Quantum Max Cut on a graph with 11 vertices and 21 edges, with weights

On 11 qubits, hᵢⱼ = (1 − SWAPᵢⱼ)/2 projects on a singlet. Bound the top eigenvalue λ of Σ w hᵢⱼ over the 21 edges:
w = 3 on 5–7
w = 2 on 1–6, 2–3, 3–4, 3–10, 5–6, 5–11, 7–11, 8–9, 8–11, 9–10
w = 1 on 1–2, 1–4, 2–5, 4–5, 6–7, 6–11, 7–8, 8–10, 9–11, 10–11

Bounds are rounded outwards (lower ones down, upper ones up). Percentages come from the printed bounds, and the share of λ that the matching achieves is rounded down.

Any state's score bounds λ from below. A maximum cut, {1,3,5,9,11} | {2,4,6,7,8,10}, misses 5–11, 6–7, 7–8, 8–10, 9–11, and scores 27/2 as a product state. Singlets on the matching 1–6, 2–3, 5–7, 8–11, 9–10 leave 1/4 on the other edges, and score 11 + 22/4 = 16.5.

From above, a star of d edges has Σh ≤ (d+1)/2, so the positive parts of 2⟨h⟩ − 1 form a fractional matching. Its dual, yᵢ + yⱼ ≥ w with y = 2 on {3}, 3/2 on {1,5,7,8,10} and 1/2 on {6,9,11} (0 elsewhere), gives λ ≤ (33 + 11)/2 = 22.

Squares of Hermitian operators are nonnegative, and expand by h² = h and {hᵢⱼ, hᵢₖ} = (hᵢⱼ + hᵢₖ − hⱼₖ)/2.
  (3 − (h₁,₂ + h₁,₄) − 2h₁,₆)² = 9 − 3.5(h₁,₂ + h₁,₄) − 6h₁,₆ − 0.5h₂,₄ − (h₂,₆ + h₄,₆), weight 28
  (2 − (h₂,₃ + h₃,₄ + h₃,₁₀))² = 4 − 2(h₂,₃ + h₃,₄ + h₃,₁₀) − 0.5(h₂,₄ + h₂,₁₀ + h₄,₁₀), weight 97
  (6 − (h₂,₅ + h₄,₅) − 2(h₅,₆ + h₅,₁₁) − 4h₅,₇)² = 36 − 6.5(h₂,₅ + h₄,₅) − 12(h₅,₆ + h₅,₁₁) − 20h₅,₇ − 0.5h₂,₄ − (h₂,₆ + h₂,₁₁ + h₄,₆ + h₄,₁₁) − 2(h₂,₇ + h₄,₇ + h₆,₁₁) − 4(h₆,₇ + h₇,₁₁), weight 6
  (9 − 2(h₂,₅ + h₄,₅ + h₅,₁₁) − 3h₅,₆ − 6h₅,₇)² = 81 − 19(h₂,₅ + h₄,₅ + h₅,₁₁) − 27h₅,₆ − 45h₅,₇ − 2(h₂,₄ + h₂,₁₁ + h₄,₁₁) − 3(h₂,₆ + h₄,₆ + h₆,₁₁) − 6(h₂,₇ + h₄,₇ + h₇,₁₁) − 9h₆,₇, weight 3
  (2 − (h₁,₆ + h₅,₆ + h₆,₇ + h₆,₁₁))² = 4 − 1.5(h₁,₆ + h₅,₆ + h₆,₇ + h₆,₁₁) − 0.5(h₁,₅ + h₁,₇ + h₁,₁₁ + h₅,₇ + h₅,₁₁ + h₇,₁₁), weight 11
  (3 − 2(h₈,₉ + h₉,₁₀) − h₉,₁₁)² = 9 − 5(h₈,₉ + h₉,₁₀) − 3h₉,₁₁ − 2h₈,₁₀ − (h₈,₁₁ + h₁₀,₁₁), weight 39
  (6 − 2(h₅,₁₁ + h₆,₁₁ + h₁₀,₁₁) − 3(h₇,₁₁ + h₈,₁₁))² = 36 − 10(h₅,₁₁ + h₆,₁₁ + h₁₀,₁₁) − 13.5(h₇,₁₁ + h₈,₁₁) − 2(h₅,₆ + h₅,₁₀ + h₆,₁₀) − 3(h₅,₇ + h₅,₈ + h₆,₇ + h₆,₈ + h₇,₁₀ + h₈,₁₀) − 4.5h₇,₈, weight 6
  (3 − 2(h₅,₆ + h₅,₇ + h₆,₇))² = 9 − 6(h₅,₆ + h₅,₇ + h₆,₇), weight 2
  (3 − 2(h₇,₈ + h₇,₁₁ + h₈,₁₁))² = 9 − 6(h₇,₈ + h₇,₁₁ + h₈,₁₁), weight 12
The weighted sum is ≥ 0, with constant 28×9 + 97×4 + 6×36 + 3×81 + 11×4 + 39×9 + 6×36 + 2×9 + 12×9 = 1836. Dropping non-edges, each coefficient of −h should reach 97w:
  1–2, 1–4: 28×3.5 = 98
  1–6: 28×6 + 11×1.5 = 184.5, short by 9.5
  2–3, 3–4: 97×2 = 194
  2–5, 4–5: 6×6.5 + 3×19 = 96, short by 1 each
  3–10: 97×2 = 194
  5–6: 6×12 + 3×27 + 11×1.5 + 6×2 + 2×6 = 193.5, short by 0.5
  5–7: 6×20 + 3×45 + 11×0.5 + 6×3 + 2×6 = 290.5, short by 0.5
  5–11: 6×12 + 3×19 + 11×0.5 + 6×10 = 194.5
  6–7: 6×4 + 3×9 + 11×1.5 + 6×3 + 2×6 = 97.5
  6–11: 6×2 + 3×3 + 11×1.5 + 6×10 = 97.5
  7–8: 6×4.5 + 12×6 = 99
  7–11: 6×4 + 3×6 + 11×0.5 + 6×13.5 + 12×6 = 200.5
  8–9: 39×5 = 195
  8–10: 39×2 + 6×3 = 96, short by 1
  8–11: 39×1 + 6×13.5 + 12×6 = 192, short by 2
  9–10: 39×5 = 195
  9–11: 39×3 = 117
  10–11: 39×1 + 6×10 = 99
Since h ≤ 1, λ ≤ (1836 + 15.5)/97 < 19.0877.

Diagonalization certifies 18.0033 ≤ λ ≤ 18.0034. Measured from the lower end, the stars are 22% off and these squares 6.0%. At level k of a hierarchy, a semidefinite program finds the best sum of squares of degree-k polynomials in Paulis or swaps:
  Pauli level 1 (46 moments): λ ≤ 24.1494, 34% off
  swap level 1 (748 moments, 0.2 s): λ ≤ 18.2054, 1.1% off
  Pauli level 2 (748 moments, 0.5 s): λ ≤ 18.0748, 0.40% off

Uncertified ⟨h⟩ at swap level 1 (in brackets, the top eigenstate), for one edge of each symmetry class: 0.56 (0.54) on 1–2, 0.80 (0.82) on 1–6, 0.69 (0.70) on 2–3, 0.48 (0.45) on 2–5, 0.56 (0.51) on 3–10, 0.50 (0.48) on 5–6, 0.82 (0.87) on 5–7, 0.24 (0.22) on 5–11, 0.11 (0.09) on 6–7, 0.46 (0.41) on 6–11, 0.27 (0.24) on 7–8, 0.41 (0.35) on 7–11, 0.63 (0.60) on 8–9, 0.06 (0.06) on 8–10, 0.79 (0.84) on 8–11, 0.80 (0.81) on 9–10, 0.06 (0.04) on 9–11, 0.50 (0.51) on 10–11.

Total spin 11/2 scores 0. For each lower total spin S, the top eigenvalue, and its bound from swap level 1 with ⟨hS²⟩ = S(S+1)⟨h⟩ imposed:
  S = 9/2, irrep [10,1], dimension 11 − 1 = 10: 5.982; bound 5.987
  S = 7/2, irrep [9,2], dimension 55 − 11 = 44: 10.482; bound 10.779
  S = 5/2, irrep [8,3], dimension 165 − 55 = 110: 14.037; bound 14.571
  S = 3/2, irrep [7,4], dimension 330 − 165 = 165: 16.619; bound 17.040
  S = 1/2, irrep [6,5], dimension 462 − 330 = 132: 18.003; bound 18.202
Only S = 1/2 has a bound reaching λ.

By the printed squares alone, the matching achieves 16.5/19.0877 ≥ 86.4% of λ.